Heat-bath dynamics of a binary source with two bits of memory

A doubly infinite stationary sequence of bits continues with a 1 after 00, 01, 10 and 11 with probabilities 1/4, 3/4, 1/3 and 1/2. At rate 1 each site is redrawn given all the others. Bound the generator's gap Δ in equilibrium.

All bounds are rounded outwards (lower ones down, upper ones up), and net rates are rounded down. The percentage width comes from the printed bounds.

Minus the generator is H = Σhᵢ, with projectors hᵢ = 1 − (conditional average over site i). In each context, with a dot for that site, the odds of 0:1 are
81:8 in 00·00
27:4 in 00·01 10·00
1:2 in 00·10 01·00
3:2 in 00·11 11·00
1:3 in 01·01 01·11 10·10 11·10
1:9 in 01·10
9:2 in 10·01
1:1 in 10·11 11·01 11·11

Path coupling gives Δ ≥ κ if a one-site difference between two copies always heals faster, by κ, than it spreads. It spreads to a neighbour at the difference of that neighbour's two flip rates. The worst contexts, one for each net rate:
context | healing rate | spreading rates at offsets −2,−1,1,2 | net
0000·0011 | 1 | 108/2759, 154/267, 77/124, 1/10 | −0.337
1000·0011 | 1 | 18/341, 154/267, 77/124, 1/10 | −0.351
0100·0010 | 1 | 1/12, 77/124, 77/124, 1/12 | −38/93
0100·0011 | 1 | 1/12, 77/124, 77/124, 1/10 | −0.426
1100·0011 | 1 | 1/10, 77/124, 77/124, 1/10 | −137/310
So it fails.

On 2 free sites (in parentheses) between fixed ones, the slowest blocks of H are
00(00,01,10,11)00: [[48,−24,−24,0], [−243,421,0,−178], [−243,0,421,−178], [0,−89,−89,178]]/267, eigenvalues 0, 113/267, 421/267, 2
00(00,01,10,11)01 (and 1 more with this spectrum): [[604/2759,−4/31,−8/89,0], [−27/31,143/93,0,−2/3], [−81/89,0,591/356,−3/4], [0,−1/3,−1/4,7/12]], characteristic polynomial x(x − 2)(16554x² − 33108x + 10625), eigenvalues 0, 0.402, 1.60, 2
10(00,01,10,11)01: [[32,−16,−16,0], [−108,201,0,−93], [−108,0,201,−93], [0,−31,−31,62]]/124, eigenvalues 0, 47/124, 201/124, 2
10(00,01,10,11)11 (and 1 more with this spectrum): [[128,−88,−40,0], [−132,242,0,−110], [−180,0,345,−165], [0,−110,−55,165]]/220, characteristic polynomial x(x − 2)(440x² − 880x + 391), eigenvalues 0, 0.666, 1.33, 2

On 3 free sites, the slowest blocks of H are
00(000,001,010,011,100,101,110,111)00: eigenvalues 0, 0.358, 0.817, 1.58, 1.69, …
00(000,001,010,011,100,101,110,111)01 (and 1 more with this spectrum): [[852/2759,−4/31,−8/89,0,−8/89,0,0,0], [−27/31,5/3,0,−2/3,0,−4/31,0,0], [−81/89,0,2485/1068,−3/4,0,0,−2/3,0], [0,−1/3,−1/4,59/60,0,0,0,−2/5], [−81/89,0,0,0,5165/2937,−2/11,−2/3,0], [0,−27/31,0,0,−9/11,8829/3410,0,−9/10], [0,0,−1/3,0,−1/3,0,7/6,−1/2], [0,0,0,−3/5,0,−1/10,−1/2,6/5]], eigenvalues 0, 0.352, 0.826, 1.54, 1.69, …
10(000,001,010,011,100,101,110,111)01: eigenvalues 0, 0.348, 0.833, 1.51, 1.69, …

A short certificate, checked exactly, is M = 0.5{h₁,h₂} + 0.5{h₂,h₃} + {h₁,h₃} + ΣᵢΣ_P aᵢ(P) Pᵢ ≥ 0, where h = ΣP, with one projector P for each context:
context | a₁, a₂, a₃ | 1 − Σa
00·00 | 0.1, 0.46, 0.13 | 0.31
00·01 | 0.08, 0.46, 0.15 | 0.31
00·10 | 0.19, 0.54, −0.04 | 0.31
00·11 | 0.4, 0.3, −0.01 | 0.31
01·00 | 0, 0.55, 0.14 | 0.31
01·01 | −0.15, 0.7, 0.14 | 0.31
01·10 | 0.5, −0.4, 0.59 | 0.31
01·11 | 0.55, −0.2, 0.34 | 0.31
10·00 | 0.15, 0.45, 0.09 | 0.31
10·01 | 0.1, 0.6, −0.01 | 0.31
10·10 | 0.1, 0.7, −0.11 | 0.31
10·11 | 0.6, 0.15, −0.06 | 0.31
11·00 | 0, 0.3, 0.39 | 0.31
11·01 | 0, 0.15, 0.54 | 0.31
11·10 | 0.4, −0.2, 0.49 | 0.31
11·11 | 0.4, −0.1, 0.39 | 0.31
The anticommutators have total weight 1 at each distance up to 2, as in H², and farther terms commute and have products ≥ 0. So the translates of M add up to at most H² − 0.31H, and Δ ≥ 0.31.

The transfer matrix on 00, 01, 10, 11 is [[9,3,0,0], [0,0,3,9], [8,4,0,0], [0,0,6,6]]/12. From (x − 1)(48x³ − 12x² + 2x − 1) = 0 its top eigenvalue is 1, with left vector (16, 6, 6, 9) and right (1, 1, 1, 1). So P(000) = 12/37, P(001) = 4/37, P(010) = 3/74, P(011) = 9/74, P(100) = 4/37, P(101) = 2/37, P(110) = 9/74, P(111) = 9/74.

Upper bounds. A test function Σₓe^(ikx)uₓ gives Δ ≤ f/S, its Dirichlet form over its variance, per site. Below, [w] is 1 where the string w occurs and 0 elsewhere. For u = [00] at k = 0, f sums probability × rate × |change|² over one direction of each move that contributes: 00(1→0)00 2/111 × 81/89 × 4; 00(1→0)01 1/111 × 27/31 × 4; 00(1→0)10 3/74 × 1/3 × 1; 00(1→0)11 3/74 × 3/5 × 1; 10(1→0)00 1/111 × 27/31 × 4; 10(1→0)01 1/222 × 9/11 × 4; 10(1→0)10 3/148 × 1/4 × 1; 10(1→0)11 3/148 × 1/2 × 1; 01(1→0)00 3/74 × 1/3 × 1; 01(1→0)01 3/148 × 1/4 × 1; 11(1→0)00 3/74 × 3/5 × 1; 11(1→0)01 3/148 × 1/2 × 1. S is the Fourier sum of the covariances at all distances, and both come from unrounded values. The best few distinct bounds from each length of string, with k the best multiple of π/2 or π/3 for each u:
u | mean | covariance at distance 0, 1, … | k | S | f | Δ ≤
[0] | 22/37 | 330/1369, 108/1369, 31/2738 | 0 | 0.4370 | 0.1753 | 0.402
[00] | 16/37 | 336/1369, 188/1369, 77/1369 | 0 | 0.672 | 0.249 | 0.371
[11] | 9/37 | 252/1369, 171/2738, 9/5476 | 0 | 0.320 | 71/296 | 0.750
[000] | 12/37 | 300/1369, 189/1369, 423/5476 | 0 | 0.735 | 0.290 | 0.395
[001] | 4/37 | 132/1369, −16/1369, −16/1369 | π/3 | 0.1116 | 0.1119 | 1.01
[0000] | 9/37 | 252/1369, 675/5476, 0.0777, 0.0435 | 0 | 0.721 | 0.315 | 0.437
Optimizing u on 3, 4, 5, 7, 9 sites (4, 8, 16, 64, 256 parameters, 0.5 s) gives Δ ≤ 0.3418, 0.3395, 0.33895, 0.33882, 0.33881 at k = 0.

Lower bounds. Let εₘ be the least nonzero level of m consecutive terms with the worst fixed boundary. Terms more than 2 apart commute, so their products are ≥ 0, and ‖h‖ ≤ 1. Squaring the block and adding its translates, as Knabe did, then gives Δ ≥ (mεₘ − 2²)/(m − 2), which no length below makes positive. More flexibly, a semidefinite program makes Σᵢⱼhᵢhⱼ/(m − |i − j|) − γΣhᵢ/m + Y⊗1 − 1⊗Y ≥ 0 on the block, where Y acts on the excited states of m − 1 terms, within each class of strings that they connect. Over all translates Y cancels and only distant products are missing, so H² ≥ γH and Δ ≥ γ.
m | largest matrix | εₘ ≥ | that boundary | unknowns in Y | γ | seconds
3 | 8 | 0.3479 | 10…01 | 96 | 0.321 | 0.1
4 | 16 | 0.3456 | 00…00 | 448 | 0.3352 | 0.2
5 | 32 | 0.3423 | 00…00 | 1920 | 0.33796 | 2
6 | 64 | 0.3410 | 00…00 | – | not run | 0.05
7 | 128 | 0.3403 | 00…00 | – | not run | 0.1
8 | 256 | 0.3400 | 00…00 | – | not run | 0.6

What mattered at m = 5. Each version of that inequality is limited by a worst block state (uncertified), whose products at distance 0, 1, … add up to about the best γ, in units of its energy. With Y = 0 it has 12, 26, 24, 26, 12% of its energy on successive terms, whereas Y forces equal shares.
version | % of its energy in the leading contexts | products by distance | γ
Y = 0 | 00·00: 28, 00·10: 13, 01·00: 13, 00·01: 10, the rest: 36 | 1.000, −0.885, 0.091, 0.002, 0.0003 | 0.208
no products beyond distance 2 | 00·00: 43, 00·10: 14, 01·00: 14, 00·11: 6, the rest: 23 | 1.000, −0.792, 0.115 | 0.322
full | 00·00: 33, 00·10: 12, 01·00: 12, 00·11: 9, the rest: 34 | 1.000, −0.751, 0.084, 0.004, 0.001 | 0.33796

So 0.33796 ≤ Δ ≤ 0.33881, a width of 0.25% of the upper bound.